Temple and Schur bounds for Fe₄ as a sulfide-bridged cubane

All 4 sites are Fe³⁺ (s = 5/2). H = Σ J Sᵢ·Sⱼ over 6 bonds (model values, cm⁻¹):
J = 450 on 1–4
J = 400 on 2–3
J = 350 on 1–3, 2–4
J = 250 on 1–2, 3–4
Bound E(S), the lowest energy of total spin S, and find the ground state's spin.

Bounds are rounded outwards (lower ones down, upper ones up), and the squared elements w and the terms of Schur's sum are rounded up. Errors and differences come from the printed numbers.

With S(…) summing spins, H is H₀ = 250 S₁·S₂ + 250 S₃·S₄ + 350 S(1,2)·S(3,4) plus V = 100 S₁·S₄ + 50 S₂·S₃. If S(1,2) and S(3,4) have spins a and b, H₀ has Kambe's levels ε = −50 a(a+1) − 50 b(b+1) + 175 S(S+1) − 4375. Piece by piece,
  100 S₁·S₄ ≥ −100×(5/2)×(5/2 + 1) = −875
  50 S₂·S₃ ≥ −50×(5/2)×(5/2 + 1) = −437.5
So V ≥ −875 − 437.5 = −1312.5.

By Weyl, a sector's nth level is at least its nth ε − 1312.5; ρ is this bound for n = 2. Its first Kambe state has ⟨H⟩ = η ≥ E, where each bond of V adds J × projection factors × the dot product of the groups it joins. V's squared elements w to other states follow from 6j symbols, and only nonzero ones are listed. Temple gives E ≥ η − Σw/(ρ − η) if η < ρ. The Schur complement gives E ≥ L if L < ρ and Σ w/(ε − 1312.5 − L) ≤ η − L.

S = 0, 6 multiplets: (a, b) = (5, 5) at ε = −7375, (4, 4) at −6375, (3, 3) at −5575, (2, 2) at −4975, …
  η = −7375 + 100×(1/2)×(1/2)×(−30) + 50×(1/2)×(1/2)×(−30) = −8500, and ρ = −7687.5.
  To (4, 4) at −6375: w = (100 + 50)²×275/144 < 42969
  Temple: E ≥ −8500 − 42969/812.5 ≥ −8552.9.
  Schur: L = −8549.9 works, as 42969/862.4 ≤ 49.83 ≤ 49.9.

S = 1, 15 multiplets: (a, b) = (5, 5) at ε = −7025, (4, 5) at −6525, (5, 4) at −6525, (4, 4) at −6025, …
  η = −7025 + 100×(1/2)×(1/2)×(−29) + 50×(1/2)×(1/2)×(−29) = −8112.5, and ρ = −7837.5.
  To (4, 5) at −6525: w = (100 − 50)²×3/8 = 937.5
  To (5, 4) at −6525: w = (100 − 50)²×3/8 = 937.5
  To (4, 4) at −6025: w = (100 + 50)²×11/6 = 41250
  Temple: E ≥ −8112.5 − 43125/275 ≥ −8269.4.
  Schur: L = −8167.9 works, as 937.5/330.4 + 937.5/330.4 + 41250/830.4 ≤ 2.84 + 2.84 + 49.68 = 55.36 ≤ 55.4.

Diagonalization certifies −8531.877 ≤ E(0) ≤ −8531.876. Errors from that upper end, relative to η − E ≈ −8500 + 8531.876 = 31.876, with Schur and Ritz keeping the lowest Kambe states exactly:
  Weyl: ≥ −8687.5 (488%)
  Temple: ≥ −8552.9 (66%)
  1 state: ≥ −8549.9 (57%), ≤ −8500 (100%)
  2 states: ≥ −8532.54 (2.1%), ≤ −8530.5 (4.3%)
  3 states: ≥ −8531.897 (0.066%), ≤ −8531.832 (0.14%)
  5 states: ≥ −8531.877 (<0.01%), ≤ −8531.876 (<0.01%)
Second-order perturbation theory, −8500 − 42969/1000 ≈ −8543.0, is too low by 35% of η − E.

For other spins Weyl gives E(2) ≥ −7637.5 from (5, 5), E(3) ≥ −6587.5 from (5, 5), E(4) ≥ −5187.5 from (5, 5), and no less for the rest. So S = 0 is lowest, by between −8167.9 + 8531.876 = 363.976 and −8112.5 + 8531.877 = 419.377 cm⁻¹.